Combining N-representability conditions on a budget: 8 electrons in 7 orbitals of uracil with its O1–C2 bond stretched to 1.40 Å

Uracil (C₄H₄N₂O₂, SMILES O=c1cc[nH]c(=O)[nH]1, with its heavy atoms numbered from the left), with its O1–C2 bond stretched from 1.21 to 1.40 Å. It lies in the xy plane. Bond lengths in Å: C3–C4 1.34. We keep 8 electrons in 7 atom-centred combinations of RHF/6-31G orbitals, and freeze the other 50. They are 1 = sp(O1→C2), 2 = sp(C2→O1), 3 = pz(O1), 4 = pz(C2), 5 = p(O1), 6 = pz(C3), 7 = pz(C4).

H = Σ h_pq E_pq + ½ Σ (pq|rs)(E_pq E_rs − δ_qr E_ps), where E_pq = a_p†a_q + b_p†b_q, and a and b annihilate up and down electrons. Our bounds are for this finite model, defined by these rounded integrals, with h_pq = h_qp, (pq|rs) = (qp|rs) = (rs|pq) and all others zero. All energies are in millihartree.
h11 = −4427, h22 = −3376, h33 = −3897, h44 = −2753, h55 = −3877, h66 = −2094, h77 = −1573, h12 = −483, h15 = −11, h25 = −13, h34 = −101, h36 = −8, h37 = 6, h46 = −85, h47 = −25, h67 = −158
(11|11) = 1017, (11|22) = 532, (11|33) = 770, (11|44) = 377, (11|55) = 755, (11|66) = 213, (11|77) = 146, (22|22) = 801, (22|33) = 422, (22|44) = 604, (22|55) = 427, (22|66) = 290, (22|77) = 189, (33|33) = 774, (33|44) = 326, (33|55) = 681, (33|66) = 197, (33|77) = 138, (44|44) = 603, (44|55) = 325, (44|66) = 305, (44|77) = 204, (55|55) = 738, (55|66) = 203, (55|77) = 141, (66|66) = 605, (66|77) = 326, (77|77) = 599
(12|12) = 15, (13|13) = 66, (14|14) = 2, (15|15) = 65, (23|23) = 5, (24|24) = 72, (25|25) = 9, (26|26) = 1, (34|34) = 4, (35|35) = 37, (45|45) = 1, (46|46) = 4, (47|47) = 1, (56|56) = 1, (67|67) = 6
(11|12) = −2, (11|15) = 2, (11|25) = −1, (11|34) = −2, (11|36) = 5, (11|37) = −1, (11|46) = −8, (11|47) = 2, (11|67) = −1, (22|12) = 33, (22|34) = 1, (22|36) = 2, (22|37) = −1, (22|46) = −15, (22|47) = 6, (22|67) = −2, (33|12) = −12, (33|15) = 1, (33|25) = −1, (33|34) = −5, (33|36) = 5, (33|37) = −1, (33|46) = −5, (33|47) = 1, (44|12) = 12, (44|34) = −7, (44|36) = 2, (44|46) = −10, (44|47) = 5, (44|67) = −1, (55|12) = −10, (55|15) = 2, (55|34) = −4, (55|36) = 4, (55|37) = −1, (55|46) = −5, (55|47) = 1, (55|67) = −1, (66|12) = 1, (66|15) = 6, (66|25) = 11, (66|34) = −3, (66|36) = 4, (66|37) = −1, (66|46) = −7, (66|47) = 5, (66|67) = −5, (77|15) = 1, (77|25) = 3, (77|34) = −3, (77|36) = −1, (77|37) = 1, (77|46) = −1, (77|47) = 5, (77|67) = −9
(12|34) = 5, (12|36) = −1, (12|46) = −1, (13|14) = 3, (13|23) = 4, (13|24) = 16, (13|26) = −1, (14|23) = 2, (14|24) = 4, (15|25) = 6, (15|46) = 1, (23|24) = 9, (23|26) = −1, (24|26) = −6, (24|27) = 1, (24|45) = −1, (25|46) = 1

What is the best lower bound on the energy E of the lowest singlet that we can find, if the conditions that we add to P, Q and G may cost 1200 in all? The variational 2-RDM (two-electron reduced density matrix) lower bound, or bootstrap, is a semidefinite program. Its unknowns are the one- and two-body moments (expectation values), and it minimizes ⟨H⟩ under conditions that the true state meets. The moments that it finds, the minimizer, need not be those of any state. They can be taken real, and averaged over spin rotations and the changes of orbitals' signs that leave H unchanged. We start with the sum rules ⟨N⟩ = 8, ⟨E_pq N⟩ = 8⟨E_pq⟩ and ⟨S²⟩ = 0, and with ⟨O†O⟩ ≥ 0 for every O that removes two electrons (the P condition), adds two (Q) or moves one (G).

For orbital 1, say, α1 = a1†a1, β1 = b1†b1, α1′ = 1 − α1, n1 = E11, q1 = n1 − 1, and S1 is its spin. A configuration lists the number of electrons in each orbital. The upper bound comes from a trial state, here the lowest singlet eigenvector, at −16546.183. Its main configurations, with their weights rounded down, are 1111211 18.0%, 1120211 14.1%, 2011211 10.8%, 1111220 6.1%, 1120220 5.9%, 0220211 5.6%. Numbers are computed in floating point unless they are called proved. Proved bounds are rounded outwards. Unproved energies and gains can be off by 1 in their last digit, as we round them so that they add up. Working uses the printed numbers, an expectation value given without working uses the unrounded moments, and a 0 may be a small number rounded.

P, Q and G give −16551.859, which leaves a gap of 5.676. We show a few of the moments, rounded, in units of 10⁻⁴. We mostly pick ones that differ a lot from the trial state's, or that a test below depends on.
moment | meaning | trial state | minimizer
q4q6 | excess electrons in pz(C2) times excess electrons in pz(C3) | −928 | −994
S1·S2 | spin correlation of sp(O1→C2) and sp(C2→O1) | −4217 | −4246
S1·S4 | spin correlation of sp(O1→C2) and pz(C2) | −211 | −293
S4·S6 | spin correlation of pz(C2) and pz(C3) | −613 | −949
S4·S7 | spin correlation of pz(C2) and pz(C4) | 76 | 271
E64 | an electron from pz(C2) to pz(C3) | 3408 | 3594
E21n2 | an electron from sp(O1→C2) to sp(C2→O1), times electrons in sp(C2→O1) | 4139 | 4106
Against the trial state, the minimizer changes the terms of H that move no electrons by −9.91. Among the others, it saves most on moving an electron from pz(C2) to pz(C3) (−4.83).

Erdahl's T1 condition is ⟨O†O + OO†⟩ ≥ 0 for any sum O of products of three annihilators. The three-body terms cancel. T2 is like T1, but for products of a creator followed by two annihilators. The negative eigenvalues of the whole T1 matrix, over spin orbitals, add up to −1583 in those units, with most weight on products of the orbitals 467 (9%), 123 (5%), 344 (4%) and 346 (4%). Those of T2 add up to −7827, led by 3†67 (3%), 4†67 (2%), 6†67 (2%) and 6†34 (2%).

To find the numbered tests, we scan thousands of simple inequalities at the minimizer, and pick a few that it breaks, favouring short ones with a large estimated gain.

(1) X = α4 + α6 + α7 − 1 takes integer values, so X(X − 1) ≥ 0.
⟨½X(X − 1)⟩ = ⟨1 − α4 − α6 − α7 + α4α6 + α4α7 + α6α7⟩ = 10000 − 3444 − 5413 − 4112 + 1364 + 1505 + 88 = −12, which is impossible. The trial state gives 0.2.

(2) This tests the spins and occupations of sp(O1→C2), sp(C2→O1) and pz(C2) with the T2 operators u = b1†a1a2 and v = b4†a2a4, writing (u,v) for ⟨u†v + vu†⟩.
(u,u) = ⟨α1β1′α2 + α1′β1α2′⟩ = ⟨β1 − α1β1 + α1α2 − β1α2⟩ = 5602 − 2764 + 10 − 2841 = 7
(v,v) = ⟨α2α4β4′ + α2′α4′β4⟩ = ⟨β4 + α2α4 − α2β4 − α4β4⟩ = 3444 + 1400 − 1223 − 606 = 3015
(u,v) = ⟨a1†b4†b1a4⟩ = 195
For O = 15u − v, (O,O) = 225(7) + 3015 − 30(195) = −1260, which is impossible. The trial state gives 1606.

(3) This tests the amplitude for moving an electron from sp(O1→C2) to sp(C2→O1) with the T2 operators u = b1†a1a2, v = b2†a1a2 and w = b4†a2a4.
(u,u) = ⟨α1β1′α2 + α1′β1α2′⟩ = ⟨β1 − α1β1 + α1α2 − β1α2⟩ = 5602 − 2764 + 10 − 2841 = 7
(v,v) = ⟨α1α2β2′ + α1′α2′β2⟩ = ⟨β2 + α1α2 − α1β2 − α2β2⟩ = 4403 + 10 − 2841 − 1559 = 13
(w,w) = ⟨α2α4β4′ + α2′α4′β4⟩ = ⟨β4 + α2α4 − α2β4 − α4β4⟩ = 3444 + 1400 − 1223 − 606 = 3015
(u,v) = ⟨b2†b1 − b2†b1α1 − b2†b1α2⟩ = 4801 − 2744 − 2053 = 4
(u,w) = ⟨a1†b4†b1a4⟩ = 195
(v,w) = ⟨a4†b2†b4a1⟩ = −41
For O = 13u − 4v − w, (O,O) = 169(7) + 16(13) + 3015 − 104(4) − 26(195) + 8(−41) = −1408, which is impossible. The trial state gives 1402.

(4) X = α4 + β5′ + α6 + α7 − α5′ − 1 takes integer values, so X(X − 1) ≥ 0.
⟨½X(X − 1)⟩ = ⟨1 − α4 + 2 α5′ − β5′ − α6 − α7 − α4α5′ + α4β5′ + α4α6 + α4α7 − α5′β5′ − α5′α6 + β5′α6 − α5′α7 + β5′α7 + α6α7⟩ = 10000 − 3444 + 2(13) − 13 − 5413 − 4112 − 3 + 3 + 1364 + 1505 − 12 − 6 + 7 − 9 + 7 + 88 = −12, which is impossible. The trial state gives 0.3.

Braces limit O to some orbitals. Three sets in braces give the orbitals for each of O's three factors. Doublet or quartet limits O to that spin. We can ask that a few orbitals have a positive reduced density matrix, with only the electron numbers and spins that the other orbitals can complete. Its higher moments are new unknowns, shared with any other condition on those orbitals.
A condition's cost is its number of Lagrange multipliers: one for an equation or inequality, and r(r + 1)/2 for each spin block with r rows, which makes 3724 for P, Q and G. Its least eigenvalue is that of its matrix at the current minimizer, in the moments' units, with a row for each distinct product of operators. Its gain is the rise in the bound when we add it and solve again. A density matrix has a row for each allowed state. Higher moments are chosen to make the least eigenvalue as large as possible, even where kept conditions share them.
These are the candidates, each tried on its own. Some come from the tests. The others are of types drawn at random, with any orbitals picked from many choices for a large estimated gain, at this minimizer or at the one with another candidate added.
condition | cost | least eigenvalue | gain
(a) (4) alone | 1 | – | 0.332
(b) (2) with any coefficients | 3 | −5.7 | 0.133
(c) density matrix of {1,2,3} | 105 | −1.1 | 0.670
(d) quartet T1 on {1,2,3,4,6,7} | 210 | −24 | 0.764
(e) T1 on {3,4,6,7} | 220 | −63 | 2.137
(f) quartet T2 on {3,4,6,7} | 300 | −59 | 1.902
(g) T2 on {3,4,7}†{6,7}{4,6,7} | 345 | −44 | 0.931
(h) quartet T2 on {1,2,3,4,6}†{1,3,4}{2,3,4} | 465 | −24 | 1.195

Do the gains add? We try some pairs.
conditions | cost | sum of their gains | gain together
(a) and (b) | 4 | 0.465 | 0.404
(a) and (d) | 211 | 1.096 | 0.792
(a) and (g) | 346 | 1.263 | 1.416
(b) and (c) | 108 | 0.803 | 0.671
(b) and (e) | 223 | 2.270 | 2.206
(c) and (d) | 315 | 1.434 | 1.204
(c) and (f) | 405 | 2.572 | 2.378
(c) and (g) | 450 | 1.601 | 1.676
(c) and (h) | 570 | 1.865 | 1.295
(d) and (f) | 510 | 2.666 | 2.235
(e) and (h) | 685 | 3.332 | 3.161
(f) and (h) | 765 | 3.097 | 2.761
Of these pairs, (c) and (h) overlap most, by 0.570. (a) and (g) help each other most, by 0.153.

These are all the combinations that fit the budget and leave no room for another candidate.
conditions | cost | sum of their gains | gain together
(a), (b), (c), (d), (e), (f) and (g) | 1184 | 6.869 | 3.106
(a), (b), (c), (d), (e) and (h) | 1004 | 5.231 | 3.338
(a), (b), (c), (d), (f) and (h) | 1084 | 4.996 | 3.089
(a), (b), (c), (d), (g) and (h) | 1129 | 4.025 | 2.542
(a), (b), (c), (e), (f) and (h) | 1094 | 6.369 | 3.350
(a), (b), (c), (e), (g) and (h) | 1139 | 5.398 | 3.322
(a), (b), (d), (e), (f) and (h) | 1199 | 6.463 | 3.252
(a), (b), (f), (g) and (h) | 1114 | 4.493 | 2.817
We keep (a), (b), (c), (e), (f) and (h). Adding up the separate gains would have chosen (a), (b), (c), (d), (e), (f) and (g), and lost 0.244.

The gap is now 2.326. What is still wrong with the minimizer?
moment | meaning | trial state | minimizer
S3·S7 | spin correlation of pz(O1) and pz(C4) | −563 | −666
S4·S6 | spin correlation of pz(C2) and pz(C3) | −613 | −710
S4·S7 | spin correlation of pz(C2) and pz(C4) | 76 | 159
E64 | an electron from pz(C2) to pz(C3) | 3408 | 3473
E15² | a pair from p(O1) to sp(O1→C2) | −155 | −221
Against the trial state, the minimizer changes the terms of H that move no electrons by −4.20. Among the others, it saves most on moving an electron from pz(C2) to pz(C3) (−1.63).

The negative eigenvalues of T1 add up to −553, led by 236 (6%), 147 (5%), 124 (5%) and 146 (5%). Those of T2 add up to −2787, led by 3†14 (3%), 4†23 (3%), 2†12 (2%) and 1†23 (2%).

T2′ extends T2 by letting each of its two squares add its own single annihilators, on any of the same orbitals, to O.
Leaving out each addition in turn would lose 0.009, 0.000, 0.143, 0.342, 0.048 and 0.446. So (2) with any coefficients could now be dropped. For comparison, P, Q and G would leave 1.694 with all of T1 at a cost of 6958, or 0.245 with all of T2′ at a cost of 74781.

For the conditions that we kept, the Lagrange multipliers write H as a constant plus terms with nonnegative expectation values (a sum-of-squares certificate, too long to print). Rounding them and the trial state, checking in exact arithmetic and rounding the result outwards proves −16548.510 ≤ E ≤ −16546.183.
Evaluating the certificate in the trial state shows where the remaining gap is, rounded so as to add up: 0.153 in P, 0.309 in Q, 1.222 in G, 0.005 in (4), 0.101 in the density matrix of {1,2,3}, 0.146 in T1 on {3,4,6,7}, 0.061 in quartet T2 on {3,4,6,7} and 0.329 in quartet T2 on {1,2,3,4,6}†{1,3,4}{2,3,4}. The other condition has under 0.001.